Model of an ion on its carrier and first blue sideband: lowest level of a sector

A doublet (σz = ±1, σ₊ = σ₋† = |↑⟩⟨↓|) couples to an untruncated oscillator a. In units of a's quantum,
H = a†a + σz + (σ₊ + σ₋) + 1.5(a†σ₊ + aσ₋).
Enclose the lowest energy E among the states that H connects to |0,↑⟩ (no quanta).

Bounds are rounded outwards (lower ones down, upper ones up). Gaps, misses and percentage errors come from the printed numbers.

aσ₋ annihilates |0,↑⟩, and σ₋ and a†σ₊ alternately generate |0,↑⟩, |0,↓⟩, |1,↑⟩, |1,↓⟩, |2,↑⟩, …. In this chain d(n) = ⟨n|H|n⟩ and β(n) = ⟨n−1|H|n⟩², counting sites from 0.
|j,↑⟩: d(2j) = j + 1, β(2j) = 2.25j.
|j,↓⟩: d(2j+1) = j − 1, β(2j+1) = 1.
Thus d = 1, −1, 2, 0, 3, 1, 4, 2, … and β = 0, 1, 2.25, 1, 4.5, 1, 6.75, 1, ….

For any weight q > 0, a link can lower the energy by at most qψ(n)² + (β/q)ψ(n−1)², by a completed square. So H ≥ diag R, with R(n) = d(n) − q(n) − β(n+1)/q(n+1) and q(0) = 0. The weights q(2j) = j and q(2j+1) = 0.25 give
R(2j) = j + 1 − j − 4 = −3,
R(2j+1) = j − 1 − 0.25 − 2.25 = j − 3.5.
So R = −3, −3.5, −3, −2.5, −3, … and E ≥ R(1) = −3.5.

Now keep sites 0 to 8 exact. For the tail, q(2j) = 0.9j and q(2j+1) = 0.5 give
R(2j) = j + 1 − 0.9j − 2 = 0.1j − 1,
R(2j+1) = j − 1 − 0.5 − 2.5 = j − 4.
Beyond site 8, R(n) ≥ R(10) = −0.5 ≥ x = −2.053, so there the pivots of H − x, eliminated inwards by p(n) = d(n) − x − β(n+1)/p(n+1), are at least q(n). From q(9) = 0.5, rounding down:
p(8): 7.053 − 1/0.5 → 5.053
p(7): 4.053 − 9/5.053 → 2.271
p(6): 6.053 − 1/2.271 → 5.612
p(5): 3.053 − 6.75/5.612 → 1.85
p(4): 5.053 − 1/1.85 → 4.512
p(3): 2.053 − 4.5/4.512 → 1.055
p(2): 4.053 − 1/1.055 → 3.105
p(1): 1.053 − 2.25/3.105 → 0.328
p(0): 3.053 − 1/0.328 → 0.004
All are positive, so E ≥ −2.053. The state ψ = (16, −50, 24, −23, 11, −6, 3, −1) has Σψ² = 4028 and Σdψ² = 256 − 2500 + 1152 + 363 + 36 + 36 + 2 = −655, and the links subtract 2(800√1 + 1200√2.25 + 552√1 + 253√4.5 + 66√1 + 18√6.75 + 3√1) ≥ 7608.9, so ⟨H⟩ ≤ (−655 − 7608.9)/4028 ≤ −2.051.

The coupling lowers the level by S = d(1) − E ≈ 1.05. Each row is a separate certificate, whose pivots keep more digits than the worked ones.
last site kept | lower (pivots) | upper (chain cut there) | gap/S | time
1 | −3.72 | −1.41 | 2.2 | 3 ms
2 | −3.00 (tail) | −1.91 | 1.0 | 2 ms
4 | −2.15 | −2.03 | 0.11 | 3 ms
6 | −2.0579 | −2.0516 | 0.0060 | 3 ms
9 | −2.0522498 | −2.0522408 | 8.6e-6 | 3 ms
11 | −2.052244383 | −2.052244308 | 7.1e-8 | 3 ms
(tail): set by the least R further out.

The bound −3.5 misses by 138% of S, of which 18% is ⟨R⟩ − R(1) and 82% the dropped squares. Uncertified, ⟨a†a⟩ ≈ 0.354 and ⟨σz⟩ ≈ −0.517.

Second-order perturbation theory about site 1 gives −1 − 1/2 − 2.25/3 ≈ −2.250, which is too low by 19% of S.

With the couplings scaled by λ, new round weights, and the miss and S taken from each row's upper bound:
λ | bound from the least R | E | its miss/S
0.25 | −1.2375 | [−1.0768, −1.0767] | 210%
0.5 | −1.663 | [−1.294, −1.293] | 126%
1.5 | −6.93 | [−3.17, −3.16] | 175%
2 | −10.40 | [−4.62, −4.61] | 160%
3 | −21.65 | [−8.40, −8.39] | 179%